An electron in a fourfold-symmetric island with 10 facets

In nm, the crystal is cut out by z ≥ 0, z ≤ 2, x + 2z ≤ 7 and x + y + 3z ≤ 10, with their images under x → −x, y → −y and x ↔ y. Bound the lowest eigenvalue λ of the continuum −∇² with hard walls, and the confinement energy 38.1λ/m meV for an effective mass of m = 0.25 electron masses.

Bounds are rounded outwards (lower ones down, upper ones up). Gaps, percentages and energies in meV come from the printed bounds.

facet | copies | corners | area | distance from (0, 0, 3/2) | copies×area/distance
z = 0 | 1 | (−7, −3, 0), (−3, −7, 0), (3, −7, 0), (7, −3, 0), (7, 3, 0), (3, 7, 0), (−3, 7, 0), (−7, 3, 0) | 164 | 3/2 | 328/3
z = 2 | 1 | (−3, −1, 2), (−1, −3, 2), (1, −3, 2), (3, −1, 2), (3, 1, 2), (1, 3, 2), (−1, 3, 2), (−3, 1, 2) | 28 | 1/2 | 56
x + 2z = 7 | 4 | (3, −1, 2), (7, −3, 0), (7, 3, 0), (3, 1, 2) | 8√5 | 4√5/5 | 40
x + y + 3z = 10 | 4 | (1, 3, 2), (3, 1, 2), (7, 3, 0), (3, 7, 0) | 6√11 | √11/2 | 48

The volume is 82 + 14/3 + 128/3 + 44 = 520/3, and a ball of that volume has a lower level (Faber–Krahn), so λ ≥ 0.8249. A trial state that is constant on scaled copies of the surface gives λ ≤ π²Σ(area/distance)/(3×volume) ≈ π²×253.33/(3×173.33), at most 4.809.

The section at height z has the area S = 164 − 96z + 14z² for 0 ≤ z ≤ 2. By Faber–Krahn in the plane it costs at least V = (2.4048255…)²π/S, so the lowest level of −f″ + Vf is a lower bound. With each slab's least V, integrate −f″ + Vf = 2.69f downwards from f(2) = 0:

down to z | largest S | V ≥ | −f′/f
1.9 | 32.14 | 0.565 | 9.93
1.8 | 36.56 | 0.496 | 4.85
1.7 | 41.26 | 0.440 | 3.11
1.6 | 46.24 | 0.392 | 2.19
1.5 | 51.50 | 0.352 | 1.60
1.4 | 57.04 | 0.318 | 1.17
1.3 | 62.86 | 0.289 | 0.832
1.2 | 68.96 | 0.263 | 0.542
1.1 | 75.34 | 0.241 | 0.280
1 | 82.00 | 0.221 | 0.030
0.9 | 88.94 | 0.204 | −0.220
0.8 | 96.16 | 0.188 | −0.483
0.7 | 103.7 | 0.175 | −0.774
0.6 | 111.4 | 0.163 | −1.12
0.5 | 119.5 | 0.152 | −1.55
0.4 | 127.8 | 0.142 | −2.14
0.3 | 136.5 | 0.133 | −3.05
0.2 | 145.4 | 0.124 | −4.78
0.1 | 154.5 | 0.117 | −9.75
0 | 164.0 | 0.110 | −599

With no node, λ ≥ 2.69. Among states even under x → −x and y → −y, Liu's Crouzeix–Raviart bound (14068 faces) puts the first two levels above 2.24 and 2.91. Given the second, Lehmann–Goerisch turns each Ritz upper bound into a lower one, here with polynomials on 121 tetrahedra:

degree | functions | lower | upper | gap/upper | time
2 | 143 | 0.84 | 2.89 | 71% | 20 ms
3 | 499 | 2.733 | 2.819 | 3.1% | 50 ms
4 | 1206 | 2.803 | 2.816 | 0.46% | 0.1 s
6 | 4157 | 2.8133 | 2.8156 | 0.082% | 0.6 s

With 2.8133 ≤ λ ≤ 2.8156, the energy is 428.74 to 429.10 meV, of which Faber–Krahn proves 29% and the slices 96%. The lowest level that is odd under x → −x lies in [3.3306, 3.3365], by the same method, so it is 78.4 to 79.8 meV higher.